Dicke model of 5 + 50 qubits

Qubits with Pauli matrices X, Y, Z form groups of N = 5 and 50, and Σₛ sums over group s. They couple to an untruncated mode through q = a + a† and yₛ = ΣₛXᵢ/√Nₛ. In units of a's quantum,
H = a†a + 0.125Σ₁Zᵢ + 0.25Σ₂Zᵢ + 0.6qy₁ + 0.3qy₂.
Enclose the ground energy E over all spin sectors, and ⟨q²⟩.

Bounds are rounded outwards (lower ones down, upper ones up), and product states' energies are rounded up. Gaps come from the printed numbers.

With |A|² = A†A, a†a = |a − a†|²/4 + q²/4 − 1/2, so the commuting coordinates x = (q, y₁, y₂) have the potential xᵀKx/4, with K = [1, 1.2, 0.6; 1.2, 0, 0; 0.6, 0, 0]. The qubits' splittings are Δ = 0.25, 0.5. If each group were an oscillator (Holstein–Primakoff), the squared frequencies would be the eigenvalues of diag(1, 0.25, 0.5)(K + diag(0, 0.25, 0.5)), so z³ − 1.3125z² − 0.211875z + 0.085625 = 0 and z ≈ −0.305, 0.198, 1.42. A negative root means that ⟨X⟩ = 0 is unstable at large N, so there is no estimate. A product state with ⟨X⟩ = 0.997, 0.689, and each mode in its best Gaussian state, gives E ≤ −16.9434. Ritz's method on 2976 permutation-symmetric states about it gives E ≤ −16.9753, a gain of C ≈ 0.0319.

From below, subtract |A|²/4 for one operator A on each mode and each qubit, as if the ground state were a Gaussian in x.
For a: A = (a − a†) + 0.977q + 1.425y₁ + 0.47y₂. Its commutator leaves (0.977 − 1)/2 = −0.0115.
For a qubit of group 1: A = −icY + 1.734(X − y₁/√5) + (0.03q + 0.185y₁ − 0.047y₂)/√5. Its own X has the weight 1.734 + (0.185 − 1.734)/5 = 1.4242, so c = 0.25/1.4242 ≈ 0.17554 makes the commutator supply 0.125Z. In the sum over the group, Σ(X − y/√N)² = N − y² and its cross terms cancel, so the group costs 5(c² + 1.734²)/4 ≤ 3.797.
For a qubit of group 2: A = −icY + 0.832(X − y₂/√50) + (0.206q − 0.968y₁ + 0.683y₂)/√50. Its own X has the weight 0.832 + (0.683 − 0.832)/50 = 0.82902, so c = 0.5/0.82902 ≈ 0.60312, and the cost is 50(c² + 0.832²)/4 ≤ 13.1998.
Let W's rows be the linear forms in x that end each A. What is left of K is
K + diag(0, 1.734², 0.832²) − WᵀW = [0.002135, 0.001633, 0.001522; 0.001633, 0.004882, 0.000089; 0.001522, 0.000089, 0.002626].
That is positive semidefinite, with the nonzero pivots 0.0021, 0.0036, 0.0012, so E ≥ −0.0115 − 3.797 − 13.1998 = −17.0083.

With more digits, and with parts of W left out:
restriction | lower bound | gap/C | time
no x in the mode's A (adiabatic) | −17.444 | 15 | 20 ms
W diagonal | −17.635 | 21 | 20 ms
no q in the qubits' A | −17.014 | 1.2 | 20 ms
no y in the mode's A | −17.436 | 14 | 20 ms
no restriction | −16.9996 | 0.76 | 20 ms

Re-optimized squares give H + 0.01q² ≥ −16.6942 and H − 0.01q² ≥ −17.3399. Subtracting E ≤ −16.9753 and dividing shows 28.11 ≤ ⟨q²⟩ ≤ 36.46 in the ground state, where a's vacuum has 1.

With one thing changed, and C taken afresh in each row:
change | product state's ⟨X⟩ | its energy | oscillator estimate | E | gap/C
mode–qubit couplings × 0.25 | 0, 0 | −13.125000 | −13.149984 | [−13.149363, −13.149302] | 0.0025
× 0.5 | 0.821, 0.113 | −13.226 | unstable | [−13.315, −13.297] | 0.25
× 0.75 | 0.981, 0.373 | −14.217 | unstable | [−14.282, −14.253] | 0.81
× 1.5 | 1, 0.93 | −29.312 | unstable | [−29.357, −29.334] | 1.0
× 2 | 1, 0.978 | −49.291 | unstable | [−49.319, −49.302] | 1.5
each N × 4 | 0.997, 0.689 | −67.773 | unstable | [−67.828, −67.805] | 0.72
each N × 20 | 0.997, 0.689 | −338.868 | unstable | [−338.924, −338.902] | 0.65